Bound states of a network with four attractive vertices and two leads

The wires are AB, AH, FM, GI, IJ, JL, KM of length 1; BC, BD, CE, DG, EF, EH, JK of length 2. Half-infinite leads start at G and M. A continuous ψ has the energy ∫ψ′² + Σαψ(vertex)², with α = −1 at K; α = −1/2 at D, H and I; α = 0 at B, J and L; α = 1 at A and C; α = 2 at F and G; α = 3 at E and M. Count the levels λ = −κ² below the continuum, and bound them.

Bounds on λ and κ are rounded outwards (lower ones down, upper ones up), and for the supersolution κ coth κℓ is rounded down and κ/sinh κℓ up. Percentages and factors come from the printed bounds, and are rounded up.

For given vertex values, named after the vertices, the least energy is approached with ψ linear on the wires and nearly constant on the leads:

3A² + 2B² + 2C² + D²/2 + 9E²/2 + 7F²/2 + 7G²/2 + H² + 3I²/2 + 5J²/2 + K²/2 + L² + 5M² − 2AB − 2AH − BC − BD − CE − DG − EF − EH − 2FM − 2GI − 2IJ − JK − 2JL − 2KM
= (L − J)² + 3(A − B/3 − H/3)² + 2(C − B/4 − E/4)² + (1/2)(D − B − G)² + (7/2)(F − E/7 − 2M/7)² + 3(G − B/6 − I/3)² + (2/3)(H − B/2 − 3E/4)² + (19/24)(B − 9E/19 − 4I/19)² + (3991/1064)(E − 84I/3991 − 152M/3991)² + (9019/7982)(I − 7982J/9019 − 24M/9019)² + (11093/18038)(J − 9019K/11093 − 48M/11093)² + (1037/11093)(K − 11117M/1037)² − (6258/1037)M².

With one negative square, there is exactly one negative level.

Cutting every wire at its midpoint lowers all levels, and forcing ψ = 0 at a vertex's neighbours raises the lowest. Either way, each attractive vertex is left at the centre of a star, whose κ solves one equation.

vertex | cut star | pinned star
D | κ[2 tanh(κ)] = 1/2, κ ≤ 0.522 | unbound: Σ1/ℓ = 1 ≥ 1/2
H | κ[tanh(κ/2) + tanh(κ)] = 1/2, κ ≤ 0.602 | unbound: Σ1/ℓ = 3/2 ≥ 1/2
I | κ[2 tanh(κ/2)] = 1/2, κ ≤ 0.723 | unbound: Σ1/ℓ = 2 ≥ 1/2
K | κ[tanh(κ/2) + tanh(κ)] = 1, κ ≤ 0.888 | unbound: Σ1/ℓ = 3/2 ≥ 1

So λ₁ ≥ −0.789. No pinned star binds, though the network does.

For given vertex values, the least energy plus κ²∫ψ² is a quadratic form. Its matrix Q has the diagonal α + κ×(leads) + Σκ coth κℓ and the off-diagonals −κ/sinh κℓ. At κ = 0.19, (κ coth κℓ, κ/sinh κℓ) is (1.012, 0.995) for ℓ = 1; (0.523, 0.489) for ℓ = 2. Rounded down and applied to (6, 10, 3, 26, 2, 7, 19, 7, 58, 69, 103, 68, 21), Q gives

A: 3.024×6 − 0.995×(10 + 7) = 1.229
B: 2.058×10 − 0.995×6 − 0.489×(3 + 26) = 0.429
C: 2.046×3 − 0.489×(10 + 2) = 0.27
D: 0.546×26 − 0.489×(10 + 19) = 0.015
E: 4.569×2 − 0.489×(3 + 7 + 7) = 0.825
F: 3.535×7 − 0.489×2 − 0.995×21 = 2.872
G: 3.725×19 − 0.489×26 − 0.995×58 = 0.351
H: 1.035×7 − 0.995×6 − 0.489×2 = 0.297
I: 1.524×58 − 0.995×(19 + 69) = 0.832
J: 2.547×69 − 0.995×(58 + 68) − 0.489×103 = 0.006
K: 0.535×103 − 0.489×69 − 0.995×21 = 0.469
L: 1.012×68 − 0.995×69 = 0.161
M: 5.214×21 − 0.995×(7 + 103) = 0.044

Such a positive vector with no negative row (a supersolution) makes Q positive semidefinite, so λ₁ ≥ −0.0361. In general Q has one negative pivot for each level below −κ². Take the pivots from A to M.

At κ = 0.174 they are 3.02, 1.72, 1.90, 0.390, 4.43, 3.48, 3.09, 0.541, 1.20, 1.71, 0.390, 0.224, 0.0049, and at 0.173 the negative one is M's −0.022, so −0.03028 ≤ λ₁ ≤ −0.02992.

Against that upper bound, κ² of the deepest cut star overstates the binding energy by at most a factor of 27, and the supersolution, with κ set just above the numerical ground state's, overstates it by at most 21%.

With R the inverse of the zero-energy form's matrix, changing one α by −1/Rᵥᵥ makes that form singular, and a level passes through zero.

vertex | α | Rᵥᵥ | the count becomes
A | 1 | 0.8444 | 2 for α < about −0.184
B | 0 | 1.207 | 2 for α < about −0.829
C | 1 | 631/1043 | 2 for α < −412/631 ≈ −0.653
D | −1/2 | 3.342 | 2 for α < about −0.799
E | 3 | 824/3129 | 2 for α < −657/824 ≈ −0.797
F | 2 | 0.2748 | 2 for α < about −1.64
G | 2 | 0.06871 | 2 for α < about −12.6
H | −1/2 | 2.028 | 2 for α < about −0.993
I | −1/2 | −2.1796 | 0 for α ≥ about −0.0412
J | 0 | −3.904 | 0 for α ≥ about 0.256
K | −1 | −8.347 | 0 for α ≥ about −0.880
L | 0 | −2.904 | 0 for α ≥ about 0.344
M | 3 | −0.16571 | 0 for α ≥ about 9.03